Two-sided bounds for a Dirac particle in the Tietz potential

In the continuum in three dimensions (ħ = c = 1, unit mass), the radial Dirac equations are G′ + κG/r = (1 + E − V)F and F′ − κF/r = (1 − E + V)G, with V = −0.95/(r(1 + 0.02r)²). The less singular solution is taken at r = 0. Bound the lowest level above −1 for κ = −3 (3d5/2), κ = 2 (3d3/2) and κ = −4 (4f7/2). Errors are relative to the binding energy 1 − E.

Bounds are rounded outwards (lower ones down, upper ones up). Errors come from the printed numbers.

Eliminating F shows that Q = ∫[(G′ + κG/r)²/(1 + E − V) + (1 − E + V)G²] dr vanishes on an eigenfunction. Its denominator is positive for E > −1, as V ≤ 0. Completing the square with any guess y(r) for −F/G gives Q ≥ ∫(1 + y²)(L − E)G² dr, where L = V + (1 − y² + y′ − 2κy/r)/(1 + y²). So E ≥ inf L. Since Q falls as E rises, any G with Q < 0 at a trial energy under 1 puts a level below it (Talman's minimax). Averages are taken in G². From a simple start, and with coefficients from convex optimization, each step adds the term that does best and can be rounded and proved in interval arithmetic, with near ties going to the shorter formula. A few of the others, picked by rank, are compared with it, using unrounded and uncertified optima. The tables give L at a few radii, the lower bound's error, and the time to round and prove it. Errors are measured from the middle of a validated node count's interval.

Take κ = −3 (3d5/2). As V ≥ −0.95/r, E ≥ √(1 − (0.95/3)²) ≥ 0.9485 (125%).
1. With y = 0.163, L = V + (0.973431 + 0.978/r)/1.026569 ≥ 0.9482, tightest at r = ∞.
2. Adding 1/(50 + r) removes 99.9% of the error. That gain would be 99.7% as large with e^(−0.02r) and 67% with r/√(0.25 + r²). With y = 0.0923 + 3.511/(50 + r), y′ + 6y/r = 0.5538/r + 17.555(60 + r)/(r(50 + r)²) and L ≥ 0.977069, tightest at r ≈ 11.
3. Adding r e^(−0.05r) removes 99% of the error. That gain would be 99.9% as large with e^(−0.02r) and 79% with r/(2500 + r²). With y = 0.0979 + 3.2308/(50 + r) − 0.00015443r e^(−0.05r), y′ + 6y/r = 0.5874/r + 16.154(60 + r)/(r(50 + r)²) + 0.0000077215(r − 140)e^(−0.05r) and L ≥ 0.97710236, tightest at r ≈ 6.4 and 16.
A node count gives 0.977102633 < E < 0.977102634.
step | L(4) | L(7) | L(11) | L(16) | L(30) | error | time
1 | 0.9828 | 0.9799 | 0.9768 | 0.9737 | 0.9676 | 126% | 20 ms
2 | 0.977183 | 0.977104 | 0.977070 | 0.977103 | 0.977415 | 0.15% | 0.1 s
3 | 0.97710275 | 0.97710238 | 0.97710252 | 0.97710236 | 0.9771151 | 0.0012% | 0.2 s
G = r³ e^(−0.31r) has ⟨V⟩ ≈ −0.06977361 and ⟨0.31²/(1.977193 − V)⟩ ≈ 0.04696594, whose sum is below −0.022807, so E ≤ 0.977193 (0.39%). G = r^2.72 e^(−0.278r) has ⟨V⟩ ≈ −0.068866263 and ⟨(0.28/r + 0.278)²/(1.977108 − V)⟩ ≈ 0.045974209, whose sum is below −0.022892, so E ≤ 0.977108 (0.023%). The Schrödinger equation gives about 0.978094, rest mass included, which these bounds exclude even without the node count.

Take κ = 2 (3d3/2).
1. With y = −1 + 1.026r/√(25 + r²), y′ − 4y/r = 4/r − 1.026(75 + 4r²)/(25 + r²)^(3/2) and L ≥ 0.9715, tightest at r ≈ 10.
2. Adding 1/(0.5 + r) removes 81% of the error. That gain would be 86% as large with r/(1 + r). With y = −0.17 + 0.284r/√(25 + r²) − 1.752/(0.5 + r), y′ − 4y/r = 0.68/r − 0.284(75 + 4r²)/(25 + r²)^(3/2) + 7.008(2 + 5r)/(r(1 + 2r)²) and L ≥ 0.97413, tightest at r ≈ 3.7 and 10.
3. Adding r e^(−0.02r) removes 35% of the error. That gain would be 156% as large with r/(400 + r²) (which couldn't be rounded and proved). With y = −0.12 + 0.233r/√(25 + r²) − 1.841/(0.5 + r) + 0.00054r e^(−0.02r), y′ − 4y/r = 0.48/r − 0.233(75 + 4r²)/(25 + r²)^(3/2) + 7.364(2 + 5r)/(r(1 + 2r)²) − 0.0000108(150 + r)e^(−0.02r) and L ≥ 0.97435, tightest at r ≈ 4.1 and 9.7.
A node count gives 0.97476070 < E < 0.97476071.
step | L(3) | L(6.2) | L(10) | L(15) | L(20) | error | time
1 | 0.9742 | 0.9744 | 0.9715 | 0.9747 | 0.9796 | 13% | 0.1 s
2 | 0.97541 | 0.97475 | 0.97414 | 0.97487 | 0.97593 | 2.5% | 0.3 s
3 | 0.97633 | 0.97462 | 0.97436 | 0.97479 | 0.97523 | 1.6% | 0.4 s
G = r³ e^(−0.33r) has ⟨V⟩ ≈ −0.0756644 and ⟨(5/r − 0.33)²/(1.97508 − V)⟩ ≈ 0.0507380, whose sum is below −0.02492, so E ≤ 0.97508 (1.3%). G = r^2.47 e^(−0.277r) has ⟨V⟩ ≈ −0.077739361 and ⟨(4.47/r − 0.277)²/(1.974763 − V)⟩ ≈ 0.052502353, whose sum is below −0.025237, so E ≤ 0.974763 (0.0091%).

Take κ = −4 (4f7/2). As V ≥ −0.95/r, E ≥ √(1 − (0.95/4)²) ≥ 0.9713 (448%).
1. With y = 0.1205 − 0.082r/(50 + r), y′ + 8y/r = 0.964/r − 0.164(225 + 4r)/(50 + r)² and L ≥ 0.99473, tightest at r ≈ 22.
2. Adding r/(100 + r) removes 98% of the error. That gain would be 99% as large with r/√(10000 + r²). With y = 0.120474 − 0.09976r/(50 + r) + 0.03052r/(100 + r), y′ + 8y/r = 0.963792/r − 0.19952(225 + 4r)/(50 + r)² + 0.12208(225 + 2r)/(100 + r)² and L ≥ 0.994763, tightest at r ≈ 21.
3. Adding e^(−0.02r) removes 95% of the error. That gain would be 99.8% as large with r e^(−0.05r). With y = 0.1209 − 0.10016r/(50 + r) + 0.0303638r/(100 + r) − 0.00042647e^(−0.02r), y′ + 8y/r = 0.9672/r − 0.20032(225 + 4r)/(50 + r)² + 0.1214552(225 + 2r)/(100 + r)² + 0.0000085294(r − 400)e^(−0.02r)/r and L ≥ 0.994763554, tightest at r ≈ 17 and 35.
A node count gives 0.9947635813 < E < 0.9947635815.
step | L(9) | L(15) | L(23) | L(33) | L(50) | error | time
1 | 0.994858 | 0.994760 | 0.994731 | 0.994774 | 0.994922 | 0.64% | 0.1 s
2 | 0.99476556 | 0.99476348 | 0.99476302 | 0.99476380 | 0.99476605 | 0.011% | 0.3 s
3 | 0.994763817 | 0.994763563 | 0.994763567 | 0.994763556 | 0.994763731 | 0.00052% | 0.5 s
G = r⁴ e^(−0.19r) has ⟨V⟩ ≈ −0.02305047 and ⟨0.19²/(1.994841 − V)⟩ ≈ 0.01789082, whose sum is below −0.005159, so E ≤ 0.994841 (1.5%). G = r^3.36 e^(−0.161r) has ⟨V⟩ ≈ −0.023491887 and ⟨(0.64/r + 0.161)²/(1.9947725 − V)⟩ ≈ 0.018264319, whose sum is below −0.0052275, so E ≤ 0.9947725 (0.17%).

Without the node counts, the best bounds above put E(2) − E(−3) between −0.00276 and −0.00233, which fixes the sign of this spin–orbit splitting, and E(−4) − E(2) between 0.02000 and 0.02043.